Is the ground state in a magnetic field rotationally symmetric?

(a) A particle in the plane has H = −∇² − BL + B²r²/4 + v, with L its angular momentum, B = 4 and v = r²/4 − 2r. Let E(m) be its lowest energy with L = m. Without a field the ground state has m = 0. Prove or refute that it still has.
(b) As in (a), with v = 4r² − 2r.

Bounds are rounded outwards (lower ones down, upper ones up). Differences and percentages come from the rounded numbers as printed.

(a) For ψ = rᵐe^(imθ)f(r) with m ≥ 0, f is a radial function in 2m + 2 dimensions with V = v + B²r²/4 − mB, and E(−m) = E(m) + 2mB.

For m = 5, V = 17r²/4 − 2r − 20. The state f = e^(−a²r²/2) has ⟨rⁿ⁺²⟩/⟨rⁿ⟩ = (n + 12)/(2a²) and ⟨r⟩ = 693√π/(512a), and kinetic energy 6a². So ⟨H⟩ = 6a² + 51/(2a²) − 693√π/(256a) − 20, which has a minimum near a = 1.39, and a = 4/3 gives E(5) ≤ 32/3 + 459/32 − 2079√π/1024 − 20 < 1.42.

For m = 0, V = 17r²/4 − 2r. For real W(r), integrating ‖ψ′ + Wψ‖² by parts gives H = A†A + U, with A = d/dr + W and U = V + div W − W², where div W = W′ + W/r (it is enough to treat ψ that vanish near r = 0). As A†A ≥ 0, E(0) ≥ inf U, and a number lies under U if the difference can be written with no negative term. With W = ar, U = (17/4 − a²)r² − 2r + 2a, and inf U is largest near a = 1.71. For W = 5r/3,
  div W = 10/3 and W² = 25r²/9
  U = 53r²/36 − 2r + 10/3
  U − 21/8 = 53r²/36 − 2r + 17/24 = (53/36)(r − 36/53)² + 37/1272 ≥ 0
so E(0) ≥ 21/8 > 2.62.

So the claim is false. Uncertified, the levels for m = 0 to 5 are 2.836, 2.338, 1.997, 1.734, 1.519 and 1.338. The proved E(0) − E(5) ≥ 2.62 − 1.42 = 1.2 is 80% of the numerical difference.

(b) For m = 0, V = 8r² − 2r. The state ψ = e^(−a²r²/2) has ⟨rⁿ⁺²⟩/⟨rⁿ⟩ = (n + 2)/(2a²) and ⟨r⟩ = √π/(2a), and kinetic energy a². So ⟨H⟩ = a² + 8/a² − √π/a, which has a minimum near a = 1.60, and a = 3/2 gives E(0) ≤ 9/4 + 32/9 − 2√π/3 = 209/36 − 2√π/3 < 4.63.

For m = 1, V = 8r² − 2r − 4. For real W(r), integrating ‖f′ + Wf‖² by parts gives H = A†A + U, with A = d/dr + W and U = V + div W − W², where div W = W′ + 3W/r (it is enough to treat f that vanish near r = 0). As A†A ≥ 0, E(1) ≥ inf U, and a number lies under U if the difference can be written with no negative term. With W = ar, U = (8 − a²)r² − 2r + 4a − 4, and inf U is largest near a = 2.62. For W = 13r/5,
  div W = 52/5 and W² = 169r²/25
  U = 31r²/25 − 2r + 32/5
  U − 867/155 = 31r²/25 − 2r + 25/31 = (31/25)(r − 25/31)² ≥ 0
so E(1) ≥ 867/155 > 5.59.

With the same W, each further unit of m adds 2W/r − B = 6/5 to U. So the bound holds for every m ≥ 1, and the claim is true here.

Uncertified, the levels for m = 0 to 2 are 4.576, 5.703 and 6.964. The proved E(1) − E(0) ≥ 5.59 − 4.63 = 0.96 is 85% of the numerical difference.